Concavity in a coupling for two bosons and an impurity on a square

The bonds ⟨ij⟩ are 1–2, 1–4, 2–3, 3–4. Two bosons hop with amplitude −t and an impurity with −t′. Two bosons on one site have energy U, and each boson on the impurity's site adds V. Bound the lowest eigenvalue E(V) over the whole range given, and at its midpoint the ground-state mean O of dH/dV, which is the number of bosons on the impurity's site.
  (a) t = 2; t′ = 1; U = 3; −5 ≤ V ≤ 1
  (b) t = 1; t′ = 3; U = 12; 3 ≤ V ≤ 9
  (c) t = 1; t′ = 3; U = 3; 5 ≤ V ≤ 7

Bounds are rounded outwards (lower ones down, upper ones up). Percentages come from the rounded numbers as printed.

(a) Let ψ depend on the particles' sites, in the order named. No off-diagonal element is positive, so by Perron–Frobenius some ground state is nonnegative and has every symmetry. Up to the site permutations (1 2 3 4) and (1 3), and exchanging the bosons, the amplitudes (with their weights) are ψ₁ on [1,1,1] (4), ψ₂ on [1,1,2] (8), ψ₃ on [1,1,3] (4), ψ₄ on [1,2,1] (16), ψ₅ on [1,2,3] (16), ψ₆ on [1,3,1] (8), ψ₇ on [1,3,2] (8). The weight w counts the configurations that share an amplitude. H is symmetric for the squared norm Σ wψ², and ⟨H⟩ = Σ wψ(Hψ)/Σ wψ². On the amplitudes, H acts as
  (Hψ)₁ = (3 + 2V)ψ₁ − 2ψ₂ − 8ψ₄
  (Hψ)₂ = −ψ₁ + 3ψ₂ − ψ₃ − 4ψ₄ − 4ψ₅
  (Hψ)₃ = −2ψ₂ + 3ψ₃ − 8ψ₅
  (Hψ)₄ = −2ψ₁ − 2ψ₂ + (−1 + V)ψ₄ − ψ₅ − 2ψ₆ − 2ψ₇
  (Hψ)₅ = −2ψ₂ − 2ψ₃ − ψ₄ − ψ₅ − 2ψ₆ − 2ψ₇
  (Hψ)₆ = −4ψ₄ − 4ψ₅ + Vψ₆ − 2ψ₇
  (Hψ)₇ = −4ψ₄ − 4ψ₅ − 2ψ₆

For any positive ψ, the lowest level is a weighted average of the entry-by-entry ratios Hψ/ψ, as the overlap of ψ with that nonnegative ground state shows. So the least ratio is a lower bound (Barta). Barta's bound at the two ends:
  at V = −5, ψ = (58, 19, 12, 40, 18, 34, 23) gives Hψ = (−764, −245, −146, −526, −234, −448, −300) and E ≥ −224/17 ≥ −13.18
  at V = 1, ψ = (30, 37, 40, 43, 50, 48, 53) gives Hψ = (−268, −331, −354, −386, −449, −430, −468) and E ≥ −8.98
A minimum of linear functions is concave, so in between E lies above the chord through these bounds: E ≥ −9.68 + 0.7V.

The trial state (14, 9, 8, 15, 11, 15, 13) gives
  E ≤ [−5376 − 7128 − 2624 − 30720 − 20416 − 15600 − 13936 + (1568 + 3600 + 1800)V]/(784 + 648 + 256 + 3600 + 1936 + 1800 + 1352) = (−95800 + 6968V)/10376,
so −11.080 ≤ E(−2) ≤ −10.57. The midpoint's ground state is a trial state at both ends, so E(midpoint ± s) ≤ E(midpoint) ± sO. Thus (−8.98 + 10.57)/3 ≤ O ≤ (−10.57 + 13.18)/3, or 0.530 ≤ O ≤ 0.870. Numerically (uncertified) E(−2) ≈ −10.579 and O ≈ 0.684, so the range is 50% of |O|.

(b) Now
  (Hψ)₁ = (12 + 2V)ψ₁ − 6ψ₂ − 4ψ₄
  (Hψ)₂ = −3ψ₁ + 12ψ₂ − 3ψ₃ − 2ψ₄ − 2ψ₅
  (Hψ)₃ = −6ψ₂ + 12ψ₃ − 4ψ₅
  (Hψ)₄ = −ψ₁ − ψ₂ + (−3 + V)ψ₄ − 3ψ₅ − ψ₆ − ψ₇
  (Hψ)₅ = −ψ₂ − ψ₃ − 3ψ₄ − 3ψ₅ − ψ₆ − ψ₇
  (Hψ)₆ = −2ψ₄ − 2ψ₅ + Vψ₆ − 6ψ₇
  (Hψ)₇ = −2ψ₄ − 2ψ₅ − 6ψ₆

Barta's bound at the two ends:
  at V = 3, ψ = (8, 11, 12, 31, 43, 42, 51) gives Hψ = (−46, −76, −94, −241, −338, −328, −400) and E ≥ −338/43 ≥ −7.87
  at V = 9, ψ = (5, 12, 16, 22, 55, 32, 55) gives Hψ = (−10, −73, −100, −137, −346, −196, −346) and E ≥ −346/55 ≥ −6.30
The chord gives E ≥ −8.653 + 0.261V, with its left end kept and its slope rounded down.

The trial state (2, 3, 4, 7, 14, 10, 15) gives
  E ≤ [−176 − 576 − 416 − 10416 − 21280 − 10560 − 12240 + (32 + 784 + 800)V]/(16 + 72 + 64 + 784 + 3136 + 800 + 1800) = (−55664 + 1616V)/6672,
so −7.087 ≤ E(6) ≤ −6.88. The ends then give (−6.3 + 6.88)/3 ≤ O ≤ (−6.88 + 7.87)/3, or 0.193 ≤ O ≤ 0.330. Numerically E(6) ≈ −6.897 and O ≈ 0.253, so the range is 54% of |O|.

(c) Now
  (Hψ)₁ = (3 + 2V)ψ₁ − 6ψ₂ − 4ψ₄
  (Hψ)₂ = −3ψ₁ + 3ψ₂ − 3ψ₃ − 2ψ₄ − 2ψ₅
  (Hψ)₃ = −6ψ₂ + 3ψ₃ − 4ψ₅
  (Hψ)₄ = −ψ₁ − ψ₂ + (−3 + V)ψ₄ − 3ψ₅ − ψ₆ − ψ₇
  (Hψ)₅ = −ψ₂ − ψ₃ − 3ψ₄ − 3ψ₅ − ψ₆ − ψ₇
  (Hψ)₆ = −2ψ₄ − 2ψ₅ + Vψ₆ − 6ψ₇
  (Hψ)₇ = −2ψ₄ − 2ψ₅ − 6ψ₆

Barta's bound at the two ends:
  at V = 5, ψ = (15, 31, 38, 31, 54, 38, 52) gives Hψ = (−115, −236, −288, −236, −414, −292, −398) and E ≥ −146/19 ≥ −7.69
  at V = 7, ψ = (14, 34, 43, 28, 59, 35, 54) gives Hψ = (−78, −243, −311, −202, −427, −253, −384) and E ≥ −427/59 ≥ −7.24
The chord gives E ≥ −8.815 + 0.225V.

The trial state (3, 8, 10, 7, 14, 9, 13) gives
  E ≤ [−804 − 3648 − 2960 − 10752 − 23072 − 8640 − 9984 + (72 + 784 + 648)V]/(36 + 512 + 400 + 784 + 3136 + 648 + 1352) = (−59860 + 1504V)/6868,
so −7.465 ≤ E(6) ≤ −7.4. The ends then give (−7.24 + 7.4) ≤ O ≤ (−7.4 + 7.69), or 0.160 ≤ O ≤ 0.290. Numerically E(6) ≈ −7.405 and O ≈ 0.228, so the range is 57% of |O|.